Conditions for an energy difference from 2-RDM bounds: 8 electrons in 6 orbitals of methylglyoxal with its C4–H9 bond stretched to 2.15 Å

Methylglyoxal (C₃H₄O₂, SMILES CC(=O)C=O, with its heavy atoms numbered from the left), with its C4–H9 bond stretched from 1.11 to 2.15 Å. Bond lengths in Å: C4–O5 1.20. We keep 8 electrons in 6 atom-centred combinations of RHF/6-31G orbitals, and freeze the other 30. They are 1 = p(C4), 2 = p(O5), 3 = p′(O5), 4 = p(O3), 5 = sp(C4→H9), 6 = s(H9).

H = Σ h_pq E_pq + ½ Σ (pq|rs)(E_pq E_rs − δ_qr E_ps), where E_pq = a_p†a_q + b_p†b_q, and a and b annihilate up and down electrons. Our bounds are for this finite model, defined by these rounded integrals, with h_pq = h_qp, (pq|rs) = (qp|rs) = (rs|pq) and all others zero. Repulsion integrals under 2 were replaced by their mean field. All energies are in millihartree.
h11 = −2730, h22 = −3262, h33 = −3265, h44 = −2388, h55 = −2788, h66 = −1898, h12 = −131, h13 = 1, h14 = 5, h15 = 3, h16 = −1, h24 = −2, h25 = 1, h34 = −12, h35 = 133, h36 = −8, h45 = −7, h46 = −5, h56 = −42
(11|11) = 641, (11|22) = 369, (11|33) = 362, (11|44) = 228, (11|55) = 567, (11|66) = 245, (22|22) = 819, (22|33) = 726, (22|44) = 156, (22|55) = 339, (22|66) = 180, (33|33) = 794, (33|44) = 158, (33|55) = 345, (33|66) = 185, (44|44) = 758, (44|55) = 223, (44|66) = 176, (55|55) = 672, (55|66) = 301, (66|66) = 622
(12|12) = 5, (14|14) = 2, (15|15) = 52, (16|16) = 2, (23|23) = 41, (35|35) = 4, (56|56) = 8
(11|12) = −7, (11|34) = 3, (11|35) = −3, (11|36) = 4, (11|45) = −3, (11|46) = 4, (11|56) = −20, (22|12) = −16, (22|34) = −4, (22|35) = −2, (22|36) = −7, (22|45) = −4, (22|46) = 2, (22|56) = −14, (33|12) = −14, (33|34) = −5, (33|35) = −3, (33|36) = −8, (33|45) = −4, (33|46) = 2, (33|56) = −14, (44|12) = −3, (44|34) = −2, (44|35) = 4, (44|36) = 2, (44|45) = 9, (44|46) = 6, (44|56) = 2, (55|12) = −9, (55|34) = 3, (55|35) = 4, (55|36) = 2, (55|45) = −3, (55|46) = 2, (55|56) = −15, (66|12) = −2, (66|35) = 6, (66|36) = −13, (66|45) = −2, (66|46) = −3, (66|56) = −7
(12|35) = −2, (13|15) = 2, (14|15) = 3, (15|23) = −3, (15|25) = −3

Let Δ be the energy of the lowest doublet with 7 electrons less that of the lowest singlet with 8, which is an ionization energy within these orbitals. The difference of two lower bounds only estimates Δ. A rigorous window takes each lower bound against the other state's upper bound, so its width is the sum of the two gaps. Which conditions narrow it? The variational 2-RDM (two-electron reduced density matrix) lower bound, or bootstrap, is a semidefinite program. Its unknowns are the one- and two-body moments (expectation values), and it minimizes ⟨H⟩ under conditions that the true state meets. The moments that it finds, the minimizer, need not be those of any state. They can be taken real, and averaged over spin rotations. For an open shell, averaging over rotations makes the program smaller but the bound weaker. We start with the sum rules ⟨N⟩ = 8, ⟨E_pq N⟩ = 8⟨E_pq⟩ and ⟨S²⟩ = 0 for the singlet, or ⟨N⟩ = 7, ⟨E_pq N⟩ = 7⟨E_pq⟩ and ⟨S²⟩ = ¾ for the doublet, and with ⟨O†O⟩ ≥ 0 for every O that removes two electrons (the P condition), adds two (Q) or moves one (G). At each step we try further conditions, going on to larger ones, up to a limit, if none gains much. We shortlist them by their results, and from that list keep for both states the cheapest that narrows the window at least two thirds as much as the best. Where a cost differs between the states we give the larger.

For orbital 1, say, α1 = a1†a1, β1 = b1†b1, α1′ = 1 − α1, n1 = E11, m1 = 2 − n1, q1 = n1 − 1, S1 is its spin, and z1 and s1 project on zero and single occupation. Numbers are computed in floating point unless they are called proved. Proved bounds are rounded outwards. Unproved energies and gains can be off by 1 in their last digit, as we round them so that they add up. Working uses the printed numbers, an expectation value given without working uses the unrounded moments, and a 0 may be a small number rounded.

The upper bounds come from trial states. Their main configurations are given as the number of electrons in each orbital, with their weights rounded down.
With 8 electrons, the lowest singlet eigenvector is at −13494.878, with 112211 40.7%, 022211 17.8%, 021221 9.5%, 111221 5.8%, 112202 5.5%, 112220 4.6%.
With 7 electrons, the lowest doublet eigenvector is at −13107.379, with 021211 23.0%, 111211 19.8%, 112201 17.5%, 112210 9.5%, 021220 6.1%, 022201 5.6%.
They put Δ at 387.499.

Step 1. P, Q and G leave gaps of 3.866 and 11.656. So the difference of the two lower bounds has an error of −7.790, and the window on Δ has width 15.522.

We look at the singlet. We show a few of the moments, rounded, in units of 10⁻⁴. We mostly pick ones that differ a lot from the trial state's, or that a test below depends on.
moment | meaning | trial state | minimizer
q1 | excess electrons in p(C4) | −2937 | −2862
s1 | p(C4) singly occupied | 5946 | 6014
S1·S5 | spin correlation of p(C4) and sp(C4→H9) | 310 | 551
S1·S6 | spin correlation of p(C4) and s(H9) | −325 | −573
S2·S5 | spin correlation of p(O5) and sp(C4→H9) | −343 | −588
E23² | a pair from p′(O5) to p(O5) | −38 | −79
E51² | a pair from p(C4) to sp(C4→H9) | −190 | −301
Against the trial state, the minimizer changes the terms of H that move no electrons by −7.47. Among the others, it saves most on moving a pair from p(C4) to sp(C4→H9) (−0.58).

To find the numbered tests, we scan thousands of simple inequalities at the minimizer, and pick a few that it breaks, favouring short ones with a large estimated gain.

(1) X = q1 + q2, the electrons in p(C4) and p(O5) less 2, takes integer values, so X² ≥ X.
⟨X⟩ = ⟨q1 + q2⟩ = −2862 + 2936 = 74
⟨X²⟩ = ⟨2 − s1 − s2 + 2 q1q2⟩ = 20000 − 6014 − 5992 + 2(−3980) = 34
⟨½X(X − 1)⟩ = ½(34) − ½(74) = −20, which is impossible. The trial state gives 8.4.

We look at the doublet.
moment | meaning | trial state | minimizer
q6 | excess electrons in s(H9) | −2451 | −2526
m4q6 | holes in p(O3) times excess electrons in s(H9) | −13 | 156
S1·S6 | spin correlation of p(C4) and s(H9) | −20 | 194
S5·S6 | spin correlation of sp(C4→H9) and s(H9) | −818 | −1654
E65 | an electron from sp(C4→H9) to s(H9) | 4267 | 4699
Against the trial state, the minimizer changes the terms of H that move no electrons by −16.15. Among the others, it saves most on moving an electron from sp(C4→H9) to s(H9) (−8.31).

(2) X = m4 − q6, or 3 less the electrons in p(O3) and s(H9), takes integer values, so X² ≥ X.
⟨X⟩ = ⟨m4 − q6⟩ = 394 − (−2526) = 2920
⟨X²⟩ = ⟨1 + m4 + 2 z4 − s6 − 2 m4q6⟩ = 10000 + 394 + 2(0) − 7430 − 2(156) = 2652
⟨½X(X − 1)⟩ = ½(2652) − ½(2920) = −134, which is impossible. The trial state gives 40. Mixing in 134/174 ≈ 77% of the trial state would repair it, so alone it can close at most that much of the gap.

Erdahl's T1 condition is ⟨O†O + OO†⟩ ≥ 0 for any sum O of products of three annihilators. The three-body terms cancel. T2 is like T1, but for products of a creator followed by two annihilators. Braces limit O to some orbitals. Three sets in braces give the orbitals for each of O's three factors. Doublet or quartet limits O to that spin. We can ask that a few orbitals have a positive reduced density matrix, with only the electron numbers and spins that the other orbitals can complete. Its higher moments are new unknowns, shared with any other condition on those orbitals.
A condition's cost is its number of Lagrange multipliers: one for an equation or inequality, and r(r + 1)/2 for each spin block with r rows, which makes 2034 for P, Q and G. Its gain is the rise in the bound when we add it and solve again.
To search for good orbitals for a type of condition, we estimate the gains of many choices for one state, solve with up to three of the most promising, and list the best for that state. Other candidates may just take the orbitals of a numbered test. In all we solve with 14 conditions, and list 8.
condition | cost | singlet's gain | doublet's gain | error | width
(2) alone | 1 | 0.000 | 0.915 | −6.875 | 14.607
density matrix of {1,2} | 15 | 0.137 | 0.040 | −7.887 | 15.345
density matrix of {4,6} | 15 | 0.000 | 0.915 | −6.875 | 14.607
quartet T1 on {1,3,4,5,6} | 55 | 0.000 | 0.769 | −7.021 | 14.753
quartet T2 on {2,3,5,6}†{1,6}{2,6} | 78 | 0.480 | 0.121 | −8.149 | 14.921
quartet T2 on {3,4,5,6}†{1,5,6}{3,5,6} | 300 | 0.247 | 0.944 | −7.093 | 14.331
density matrices of {1,2,5}, {1,2,6} and {3,5,6} | 312 | 2.119 | 4.396 | −5.513 | 9.007
T2 on {3,5,6} | 423 | 0.178 | 1.314 | −6.654 | 14.030
We keep the density matrices of {1,2,5}, {1,2,6} and {3,5,6}, and the gaps become 1.747 and 7.260.

Step 2. The doublet has the larger gap.
moment | meaning | trial state | minimizer
m4q6 | holes in p(O3) times excess electrons in s(H9) | −13 | 102
q1q6 | excess electrons in p(C4) times excess electrons in s(H9) | 845 | 916
S2·S5 | spin correlation of p(O5) and sp(C4→H9) | −269 | −428
S5·S6 | spin correlation of sp(C4→H9) and s(H9) | −818 | −1165
E65 | an electron from sp(C4→H9) to s(H9) | 4267 | 4524

The negative eigenvalues of the whole T1 matrix, over spin orbitals, add up to −1702 in those units, with most weight on products of the orbitals 356 (12%), 123 (8%), 135 (7%) and 256 (7%). Those of T2 add up to −6780, led by 5†13 (3%), 5†35 (3%), 3†25 (3%) and 2†35 (3%).

(3) X = β1 + β2 + α4′ + β4′ − α6 − β6 takes integer values, so X(X − 1) ≥ 0.
⟨½X(X − 1)⟩ = ⟨α6 + β6 + β1β2 + β1α4′ + β1β4′ − β1α6 − β1β6 + β2α4′ + β2β4′ − β2α6 − β2β6 + α4′β4′ − α4′α6 − β4′α6 − α4′β6 − β4′β6 + α6β6⟩ = 3749 + 3749 + 63 + 73 + 70 − 1181 − 1220 + 123 + 107 − 2591 − 2575 + 0 − 114 − 107 − 107 − 114 + 50 = −25, which is impossible. The trial state gives 60. So alone it can close at most 25/85 ≈ 29% of the gap.

(4) This tests the amplitude for moving an electron from sp(C4→H9) to s(H9) with the T1 operators u = a4a6b6, v = a4b5a6 and w = a5a6b6, writing (u,v) for ⟨u†v + vu†⟩.
(u,u) = ⟨α4α6β6 + α4′α6′β6′⟩ = ⟨α4′ − α4′α6 − α4′β6 + α6β6⟩ = 170 − 114 − 107 + 50 = −1, which is already impossible
(v,v) = ⟨α4β5α6 + α4′β5′α6′⟩ = ⟨α4′ − α4′β5 − α4′α6 + β5α6⟩ = 170 − 53 − 114 + 1744 = 1747
(w,w) = ⟨α5α6β6 + α5′α6′β6′⟩ = ⟨1 − α5 − α6 − β6 + α5α6 + α5β6 + α6β6⟩ = 10000 − 4544 − 3749 − 3749 + 968 + 1744 + 50 = 720
(u,v) = ⟨b6†b5α4′ − b6†b5α6⟩ = 28 − 222 = −194
(u,w) = ⟨−a5†a4 + a5†a4α6 + a5†a4β6⟩ = −748 + 391 + 314 = −43
(v,w) = ⟨−a5†b6†b5a4⟩ = −267
For O = 8u + v + w, (O,O) = 64(−1) + 1747 + 720 + 16(−194) + 16(−43) + 2(−267) = −1923, which is impossible. The trial state gives 653. So alone it can close at most 1923/2576 ≈ 75% of the gap.

T2′ extends T2 by letting each of its two squares add its own single annihilators, on any of the same orbitals, to O.
We solve with 19 conditions, and list 10.
condition | cost | singlet's gain | doublet's gain | error | width
(4) alone | 1 | 0.000 | 0.292 | −5.221 | 8.715
(3) alone | 1 | 0.000 | 0.042 | −5.471 | 8.965
T2 on {1,2} | 39 | 0.000 | 0.000 | −5.513 | 9.007
T2′ on {1,2} | 81 | 0.000 | 0.000 | −5.513 | 9.007
doublet T1 on {1,2}{3,5}{3,4,5,6} | 300 | 0.086 | 1.325 | −4.274 | 7.596
density matrices of {1,2,3}, {1,2,4} and {1,3,4} | 312 | 0.114 | 1.127 | −4.500 | 7.766
density matrices of {1,2,3}, {1,2,4}, {1,3,4} and {1,3,5} | 416 | 0.467 | 2.289 | −3.691 | 6.251
quartet T2 on {1,2,3,4,5,6}†{1,3,5}{2,3,5} | 666 | 0.191 | 0.424 | −5.280 | 8.392
density matrix of {2,3,5,6} | 846 | 0.839 | 3.181 | −3.171 | 4.987
T1 on {1,3,4,5,6} | 875 | 0.069 | 1.133 | −4.449 | 7.805
We keep the density matrices of {1,2,3}, {1,2,4}, {1,3,4} and {1,3,5}, and the gaps become 1.280 and 4.971.

Step 3. The doublet has the larger gap.
moment | meaning | trial state | minimizer
q6 | excess electrons in s(H9) | −2451 | −2489
m4q6 | holes in p(O3) times excess electrons in s(H9) | −13 | 72
S2·S5 | spin correlation of p(O5) and sp(C4→H9) | −269 | −420
S5·S6 | spin correlation of sp(C4→H9) and s(H9) | −818 | −1081
E65 | an electron from sp(C4→H9) to s(H9) | 4267 | 4492

(5) This tests the amplitude for moving an electron from sp(C4→H9) to s(H9) with the T1 operators u = a4a6b6, v = a4a5b6 and w = a4b5a6.
(u,u) = ⟨α4α6β6 + α4′α6′β6′⟩ = ⟨α4′ − α4′α6 − α4′β6 + α6β6⟩ = 173 − 104 − 105 + 44 = 8
(v,v) = ⟨α4α5β6 + α4′α5′β6′⟩ = ⟨α4′ − α4′α5 − α4′β6 + α5β6⟩ = 173 − 137 − 105 + 1695 = 1626
(w,w) = ⟨α4β5α6 + α4′β5′α6′⟩ = ⟨α4′ − α4′β5 − α4′α6 + β5α6⟩ = 173 − 50 − 104 + 1695 = 1714
(u,v) = ⟨−a6†a5α4′ + a6†a5β6⟩ = −19 + 215 = 196
(u,w) = ⟨b6†b5α4′ − b6†b5α6⟩ = 31 − 215 = −184
(v,w) = ⟨−a5†b6†b5a6⟩ = −721
For O = 12u − v + w, (O,O) = 144(8) + 1626 + 1714 − 24(196) + 24(−184) − 2(−721) = −3186, which is impossible. The trial state gives 1460.

We solve with 15 conditions, and list 9.
condition | cost | singlet's gain | doublet's gain | error | width
density matrix of {4,5,6} | 104 | 0.000 | 0.576 | −3.115 | 5.675
quartet T1 | 210 | 0.000 | 0.381 | −3.310 | 5.870
density matrices of {1,3,6}, {1,4,5} and {1,4,6} | 312 | 0.001 | 0.084 | −3.608 | 6.166
T2 on {1,2,3} | 423 | 0.000 | 0.000 | −3.691 | 6.251
T2′ on {1,2,3} | 606 | 0.000 | 0.000 | −3.691 | 6.251
quartet T2 on {3,4,5,6}†{1,3,5,6}{2,3,5,6} | 820 | 0.301 | 0.289 | −3.703 | 5.661
quartet T2 on {1,3,4,5,6}†{1,3,5,6}{2,3,5,6} | 1275 | 0.373 | 0.309 | −3.755 | 5.569
T2′ on {1,3,4,5,6}†{1,2}{1,2,6} | 1498 | 0.004 | 0.092 | −3.603 | 6.155
all of T1 | 2695 | 0.481 | 1.924 | −2.248 | 3.846
We keep all of T1, and the gaps become 0.799 and 3.047.

Step 4. The doublet has the larger gap.
moment | meaning | trial state | minimizer
S1·S3 | spin correlation of p(C4) and p′(O5) | −211 | −290
S2·S5 | spin correlation of p(O5) and sp(C4→H9) | −269 | −357
S5·S6 | spin correlation of sp(C4→H9) and s(H9) | −818 | −936
E34 | an electron from p(O3) to p′(O5) | 1041 | 1145
E65 | an electron from sp(C4→H9) to s(H9) | 4267 | 4369

We solve with 5 conditions, and list 3.
condition | cost | singlet's gain | doublet's gain | error | width
quartet T1 | 210 | 0.000 | 0.000 | −2.248 | 3.846
T2′ on {1,2,3} | 606 | 0.000 | 0.000 | −2.248 | 3.846
density matrices of {1,2,3,5} and {2,3,5,6} | 1692 | 0.757 | 2.584 | −0.421 | 0.505
We keep the density matrices of {1,2,3,5} and {2,3,5,6}, and the gaps become 0.042 and 0.463.

For comparison, P, Q and G would leave 1.331 and 4.450 with all of T1 at a cost of 2695, or 0.095 and 1.334 with all of T2′ at a cost of 30201.

For the member of the multiplet with Sz = S, which S₊ annihilates, instead of the average over rotations, P, Q and G alone would cost 5772 and leave an energy gap of 4.929 for the doublet.

For the conditions that we kept, the Lagrange multipliers write H as a constant plus terms with nonnegative expectation values (a sum-of-squares certificate, too long to print). Rounding them and the trial states, checking in exact arithmetic and rounding the result outwards proves −13494.920 ≤ E(singlet) ≤ −13494.877 and −13107.843 ≤ E(doublet) ≤ −13107.379.
So 387.034 ≤ Δ ≤ 387.541.